A wire network of six cells at flux 1/3 per square

1 · · · ·
1 2 3 4 ·
5 3 3 6 6

Equal digits mark the unit squares of one cell, and thin wires follow the cells' outlines. With f = 1/3 flux quanta per square, bound the lowest eigenvalue λ of (−i d/ds − a)², where a is the vector potential along a wire and junctions are Kirchhoff. In a superconductor, λ sets the Little–Parks shift of Tc.

Bounds are rounded outwards (lower ones down, upper ones up). Percentages come from the printed bounds.

From the picture's lower left corner, the junctions are at A(1, 2), B(2, 2), C(3, 2), D(0, 1), E(1, 1), F(3, 1), G(4, 1), H(1, 0), I(3, 0). A ring of length P whose flux is δ from an integer costs at least (2πδ/P)². Share out each wire's kinetic energy among rings:

cells enclosed | wires | P | flux | level | share | share×level ≥
1 | AD AE DE | 6 | 2/3 | π²/81 | 1/3 | 0.0406
2 | AB AE BE | 4 | 1/3 | π²/36 | 1/6 | 0.0456
4 | CF CG FG | 4 | 1/3 | π²/36 | 1/6 | 0.0456
5 | DE DH EH | 4 | 1/3 | π²/36 | 1/6 | 0.0456
6 | FG FI GI | 6 | 2/3 | π²/81 | 1/3 | 0.0406
2, 3 | AB AE BC CF EH FI HI | 8 | 4/3 | π²/144 | 1/2 | 0.0342
3, 5 | BC BE CF DE DH FI HI | 10 | 4/3 | π²/225 | 1/6 | 0.0073
3, 6 | BC BE CF EH FG GI HI | 12 | 5/3 | π²/324 | 1/6 | 0.0050
1, 2, 5 | AB AD BE DH EH | 10 | 4/3 | π²/225 | 1/6 | 0.0073
1, 2, 3, 4, 5, 6 | AB AD BC CG DH GI HI | 16 | 10/3 | π²/576 | 1/6 | 0.0028

No wire's shares may exceed 1 in all, and each wire collects share×level from every ring through it. The phase θ is for later.

wire | cells beside it | ℓ | θ = 2πf∫x dy | share used | cost per probability
AB | 2 | 1 | 0 | 1 | 0.0456 + 0.0342 + 0.0073 + 0.0028 = 0.0899
AD | 1 | 4 | 2π/3 | 2/3 | 0.0406 + 0.0073 + 0.0028 = 0.0507
AE | 1, 2 | 1 | −2π/3 | 1 | 0.0406 + 0.0456 + 0.0342 = 0.1204
BC | 3 | 1 | 0 | 1 | 0.0342 + 0.0073 + 0.0050 + 0.0028 = 0.0493
BE | 2, 3 | 2 | −4π/3 | 2/3 | 0.0456 + 0.0073 + 0.0050 + 0.0073 = 0.0652
CF | 3, 4 | 1 | −2π | 1 | 0.0456 + 0.0342 + 0.0073 + 0.0050 = 0.0921
CG | 4 | 2 | −8π/3 | 1/3 | 0.0456 + 0.0028 = 0.0484
DE | 1, 5 | 1 | 0 | 2/3 | 0.0406 + 0.0456 + 0.0073 = 0.0935
DH | 5 | 2 | 0 | 2/3 | 0.0456 + 0.0073 + 0.0073 + 0.0028 = 0.0630
EH | 3, 5 | 1 | −2π/3 | 1 | 0.0456 + 0.0342 + 0.0050 + 0.0073 = 0.0921
FG | 4, 6 | 1 | 0 | 2/3 | 0.0456 + 0.0406 + 0.0050 = 0.0912
FI | 3, 6 | 1 | −2π | 1 | 0.0406 + 0.0342 + 0.0073 = 0.0821
GI | 6 | 4 | −10π/3 | 2/3 | 0.0406 + 0.0050 + 0.0028 = 0.0484
HI | 3 | 2 | 0 | 1 | 0.0342 + 0.0073 + 0.0050 + 0.0028 = 0.0493

The cheapest wire bounds the whole, so λ ≥ 0.0484, set by CG and GI. From above, London's trial state has constant modulus. If its phase winds (1, 0, 1, 0, 0, 1) times around the cells, its loop currents 2πj obey Kirchhoff's equations, with lengths as resistances and winding − flux as the source:

6j₁ − j₂ − j₅ = 1 − 2/3
−j₁ + 4j₂ − 2j₃ = −1/3
−2j₂ + 8j₃ − j₄ − j₅ − j₆ = 1 − 1
−j₃ + 4j₄ − j₆ = −1/3
−j₁ − j₃ + 4j₅ = −1/3
−j₃ − j₄ + 6j₆ = 1 − 2/3

Thus j ≈ (0.0246, −0.0981, −0.0418, −0.0852, −0.0876, 0.0344), and Σj×(right side) ≈ 0.10997. Times 4π², over the total length 24, this gives λ ≤ 0.1809. The windings (1, 0, 2, 0, 0, 1) give the next-lowest value, 0.3118.

Solving on each wire gives an exact count. The levels below k² number Σ⌊kℓ/π⌋ plus the negative pivots of the Hermitian matrix with diagonal Σ cot kℓ and off-diagonals −Σexp(iθ)/sin kℓ.

Here every kℓ is below π, so only the pivots count.

k | pivots, A to I | count
0.3995 | 4.71, 4.31, 4.18, 3.01, 3.95, 5.40, 1.87, 1.93, 0.0016 | 0
0.3996 | 4.71, 4.31, 4.17, 3.01, 3.95, 5.40, 1.87, 1.93, −0.0016 | 1

The count gives 0.159600 ≤ λ ≤ 0.159681. The rings reach 30% of that upper bound, and London's exceeds it by 13%.

The three methods at this and other fields:

flux f | rings' bound, best shares | λ | London's bound | windings
1/16 | 0.0262 | 0.0417 to 0.0418 | 0.0423 | (0, 0, 0, 0, 0, 0)
1/8 | 0.0553 | 0.107 to 0.108 | 0.114 | (0, 0, 1, 0, 0, 0)
3/16 | 0.0770 | 0.151 to 0.152 | 0.163 | (0, 0, 1, 0, 0, 0)
1/4 | 0.0685 | 0.165 to 0.166 | 0.180 | (1, 0, 1, 0, 0, 1)
1/3 | 0.0510 | 0.159600 to 0.159681 | 0.181 | (1, 0, 1, 0, 0, 1)
3/8 | 0.0588 | 0.174 to 0.175 | 0.238 | (1, 0, 1, 0, 0, 1)
1/2 | 0.0945 | 0.165 to 0.166 | 0.327 | (1, 0, 2, 0, 1, 1)